Temple's bound by hand for the lowest Pᵉ level of charges −2, −1, +8 with masses 3, 1, 12

Particles 1, 2 and 3 have charges −2, −1, +8 and masses 3, 1, 12, and move in continuous space. With ħ = 1,
H = p₁²/6 + p₂²/2 + p₃²/24 − 16/r₁ − 8/r₂ + 2/r₁₂,
where r₁ and r₂ are measured from particle 3 and p₃ = −p₁ − p₂.
The Pᵉ sector has L = 1 and even parity. It has no s orbitals, so its continuum starts at E∞ = −76.8, the 2p energy of the pair (1, 3), whose reduced mass is 2.4. Enclose its lowest level E₁ with a single exponential, relative to the binding energy B = E∞ − E₁.

Bounds are rounded outwards (lower ones down, upper ones up). Gaps and the final percentages come from the printed numbers.

Removing the recoil. Particle 3's kinetic energy and a share of particle 1's attraction form a hydrogenic problem, with no s wave in this sector, so p₃²/24 − 3.2/r₁ ≥ −12 × 3.2²/8. That leaves an atom with a fixed centre:
H ≥ H′ = p₁²/6 + p₂²/2 − 12.8/r₁ − 8/r₂ + 2/r₁₂ − 15.36

The next level. Removing the positive term 2/r₁₂ lowers the first levels to −84.8 (2p2p), −80.355… (2p3p) and −78.8 (2p4p). On 2p2p and 2p3p, r₁₂ has the matrix D ≈ [0.6409, −0.2174; −0.2174, 1.570], and by Cauchy–Schwarz 1/r₁₂ is at least the operator that is D⁻¹ on them and 0 elsewhere (Bazley's projection). Adding 2D⁻¹ to their energies gives [−81.526, 0.453; 0.453, −79.018], with eigenvalues −81.605 and −78.939. 2p4p and the higher states stay put, so, rounding down, E₂ ≥ −78.94. With no level in between, (H − E₁)(H + 78.94) ≥ 0, which is Temple's E₁ ≥ ⟨H⟩ − σ²/(−78.94 − ⟨H⟩) for a state with ⟨H⟩ < −78.94 and variance σ².

An uncorrelated function. Take φ = A exp(−19.2r₁ − 1.6r₂), with wⱼ = xⱼ + iyⱼ, A = w₁z₂ − z₁w₂ and θᵢ the angle at particle i:
Hφ/φ = −5864/75 − 68/(15r₂) + 2/r₁₂ − 2.56 cos θ₃.
Here ⟨1/r₂⟩ = 0.8, ⟨1/r₁₂⟩ ≈ 0.79462 and ⟨cos θ₃⟩ = 0, so ⟨H⟩ ≈ −78.18667 − 3.62667 + 1.58924 = −80.2241, which rounds up to −80.224. Also ⟨1/r₁₂²⟩ ≈ 0.83705, ⟨1/r₂²⟩ = 64/75, ⟨1/(r₂r₁₂)⟩ ≈ 0.83923, ⟨cos² θ₃⟩ = 0.2 and ⟨cos θ₃/r₁₂⟩ = 7872/371293. The covariances of 1/r₂, 1/r₁₂ and cos θ₃ are
[0.2133, 0.2035, 0; 0.2035, 0.2056, 0.02120; 0, 0.02120, 0.2000].
Weighted by the coefficients in Hφ/φ, the diagonal gives 4.384 + 0.822 + 1.311 and the cross terms −3.907, so σ² ≈ 2.61. Subtracting 2.61/1.284 gives −82.257 ≤ E₁ ≤ −80.224.

A correlated function. Take φ = A exp(−19.2r₁ − 2.2r₂ − 0.4r₁₂):
Hφ/φ ≈ −79.52833 − 97/(30r₂) + 46/(15r₁₂) − 2.56 cos θ₁ − 0.88 cos θ₂ − 3.52 cos θ₃.
Here ⟨1/r₂⟩ ≈ 1.2966, ⟨1/r₁₂⟩ ≈ 1.2813, ⟨cos θ₁⟩ ≈ 0.11264, ⟨cos θ₂⟩ ≈ 0.98300 and ⟨cos θ₃⟩ ≈ 0.020479, so ⟨H⟩ ≈ −79.52833 − 4.19234 + 3.92932 − 0.28836 − 0.86504 − 0.07209 = −81.01684, which rounds up to −81.0168. The covariances of 1/r₂, 1/r₁₂, cos θ₁, cos θ₂ and cos θ₃ are
[0.55583, 0.50636, 0.052746, −0.017106, −3.5637e-4; 0.50636, 0.52332, −0.0018693, −0.016314, 0.052746; 0.052746, −0.0018693, 0.19840, −0.0016994, −0.19357; −0.017106, −0.016314, −0.0016994, 0.0013737, −0.0017818; −3.5637e-4, 0.052746, −0.19357, −0.0017818, 0.20031].
Weighted by the coefficients in Hφ/φ, the diagonal gives 5.811 + 4.922 + 1.300 + 0.001 + 2.482 and the cross terms −13.803, so σ² ≈ 0.713. Subtracting 0.713/2.0768 gives −81.361 ≤ E₁ ≤ −81.0168.

For scale, a separate calculation with 111 Hylleraas terms gives −81.0553697 ≤ E₁ ≤ −81.0553596, whose upper end gives B ≈ 4.26. These are several choices of exp(−αr₁ − βr₂ + γr₁₂), some tuned on a coarse grid:
choice | α, β, γ | E₁ ≤ | σ² | E₁ ≥ | gap/B
hydrogenic | 19.2, 48/13, 0 | −80.612 | 8.55 | −85.73 | 1.2
tuned for ⟨H⟩ at γ = 0 | 19.2, 2.8, 0 | −81.008 | 3.26 | −82.59 | 0.37
tuned for Temple at γ = 0 | 19.2, 1.6, 0 | −80.224 | 2.61 | −82.257 | 0.48
tuned for ⟨H⟩ | 19.2, 2.4, −0.45 | −81.048 | 0.698 | −81.380 | 0.078
tuned for Temple | 19.2, 2.2, −0.4 | −81.0168 | 0.713 | −81.361 | 0.081
exact cusps | 19.2, 48/13, 0.75 | −80.721 | 22.1 | −93.2 | 2.9

One more term, ψ = (1 + t f) A exp(−19.2r₁ − 2.2r₂ − 0.4r₁₂), with t chosen for the lower bound:
f | t | E₁ ≤ | σ² | E₁ ≥ | gap/B
r₁r₂ cos θ₃ | 0.049 | −81.017 | 0.6752 | −81.343 | 0.077
r₂² | 0.19 | −80.881 | 0.849 | −81.319 | 0.10
The table leaves out f = r₁₂, r₁₂², (r₁ − r₂)², r₁r₂, r₁, r₂ and (r₁₂ − r₂), each of which removes under 3% of the lower bound's error. For f = r₂², in Lehmann's form, E₁ ≥ −78.94 + ‖(H + 78.94)ψ‖²/⟨ψ|H + 78.94|ψ⟩ ≈ −78.94 − (5.026 + 8.962t + 6.272t²)/(2.077 + 4.143t + 1.665t²), which at t = 0.19 is at least −81.319.

Measured from −81.0553596, that function's upper bound is 4.1% of B higher and its lower bound 6.2% lower, against 88% without repulsion. Bazley's small matrix itself gives E₁ ≥ −81.61, which is 13% lower.